Seven quantum particles joined as a network of 9 bonds: bounds from springs

Seven distinguishable particles of mass 1 move in the three-dimensional continuum at zero total momentum. They are bonded along 12, 13, 15, 16, 23, 27, 34, 36, 45, and H = Σpᵢ²/2mᵢ + Σ_bonds v(r), with ħ = 1. Bound the ground-state energy E for v = −1/r and v = r^(3/2).

Bounds are rounded outwards (lower ones down, upper ones up), and the constants in their formulas in the safe direction. Percentages come from the printed numbers.

If the kinetic energy is at least Σap², with each p conjugate to its bond, then E is at least the sum of the lowest levels e(a) of ap² + v. The naive split divides each particle's 1/2m equally among its bonds. Any springs kr²/2 on the bonds give a split that wastes nothing: if their ground state has ⟨r²⟩ = (3/2)D on a bond, then a = kD²/2 and p = Σₗ⟨rₗ·r⟩pₗ/⟨r²⟩ (optimized Hall–Post). In the tables D, a and e are rounded down in turn, and sums count each bond of a row. For k = 1 the normal modes' z = ω² solve (z² − 8z + 14)(z⁴ − 10z³ + 32z² − 38z + 14) = 0, and are 0.684, 1.42, 2.59, 2.87, 5.03, 5.41, so Σω = ΣD ≈ 9.89.
bonds | naive a | D | a
12, 23 | 1/8 + 1/6 = 7/24 | 1.031451 | 0.531945
13 | 1/8 + 1/8 = 1/4 | 0.915800 | 0.419344
15, 34 | 1/8 + 1/4 = 3/8 | 1.129614 | 0.638013
16, 36 | 1/8 + 1/4 = 3/8 | 1.069969 | 0.572416
27 | 1/6 + 1/2 = 2/3 | 1.323868 | 0.876313
45 | 1/4 + 1/4 = 1/2 | 1.187484 | 0.705059

For v = −1/r, scaling gives e(a) = −0.25/a. The best springs obey k ∝ 1/D^(3/2), solved by iteration (0.07 s) and rounded.
bond | naive e | e at k = 1 | tuned k | D | a | e
12 (×2) | −0.8572 | −0.4700 | 0.79 | 1.1800 | 0.5499 | −0.4547
13 | −1.0000 | −0.5962 | 1 | 1.0059 | 0.5059 | −0.4942
15 (×2) | −0.6667 | −0.3919 | 0.55 | 1.5013 | 0.6198 | −0.4034
16 (×2) | −0.6667 | −0.4368 | 0.74 | 1.2314 | 0.5610 | −0.4457
27 | −0.3750 | −0.2853 | 0.25 | 2.5374 | 0.8047 | −0.3107
45 | −0.5000 | −0.3546 | 0.46 | 1.6867 | 0.6543 | −0.3821
Summing over bonds gives E ≥ −6.2562 (naive), −3.8335 (k = 1) and −3.7946 (tuned k). Parabolas α + 0.084 kr²/2 that touch v lie above it, so envelope theory gives Σα + (3/2)Σω ≤ −5.0573 + 11.6321 × √0.084, and E ≤ −1.6859. A Gaussian with variances sD has ⟨H⟩ ≤ 2.9081/s − 6.1201/√s, so E ≤ −3.2199 at s = 0.903. Write it as exp(−ρ²/4s). Any function of this hyperradius ρ sees at most −0.64625∇² − 24.865/ρ in 18 dimensions, the operator that reproduces those terms, so E ≤ −3.3103.
Thus −3.7946 ≤ E ≤ −3.3103. Relative to the best upper bound, the three splits fall short by 89%, 16% and 15%, and the envelope misses by 49%. Tuning the springs closes 7% of the gap left at k = 1.

For v = r^(3/2), scaling gives e(a) ≥ 2.70809 a^(3/7). The best springs obey k ∝ 1/D^(1/4), solved by iteration (0.07 s) and rounded.
bond | naive e | e at k = 1 | tuned k | D | a | e
12 (×2) | 1.597 | 2.066224 | 0.97 | 1.048269 | 0.532950 | 2.067896
13 | 1.494 | 1.865982 | 1 | 0.926520 | 0.429219 | 1.884689
15 (×2) | 1.778 | 2.233667 | 0.95 | 1.158383 | 0.637379 | 2.232716
16 (×2) | 1.778 | 2.132186 | 0.96 | 1.090031 | 0.570320 | 2.128837
27 | 2.276 | 2.559107 | 0.9 | 1.391966 | 0.871906 | 2.553583
45 | 2.012 | 2.331400 | 0.93 | 1.226700 | 0.699728 | 2.323829
Summing over bonds gives E ≥ 16.088 (naive), 19.620643 (k = 1) and 19.620999 (tuned k). Parabolas α + 1.45 kr²/2 that touch v lie above it, so envelope theory gives Σα + (3/2)Σω ≤ 2.879 + 14.472 × √1.45, and E ≤ 20.306. A Gaussian with variances sD has ⟨H⟩ ≤ 3.61784/s + 21.1360 s^(3/4), so E ≤ 19.637 at s = 0.43. Functions of its hyperradius see at most −0.803965∇² + 2.44371 ρ^(3/2) in 18 dimensions, so E ≤ 19.634.
Thus 19.620999 ≤ E ≤ 19.634. Relative to the best upper bound, the three splits fall short by 18%, 0.068% and 0.066%, and the envelope misses by 3.4%. Tuning the springs closes 3% of the gap left at k = 1.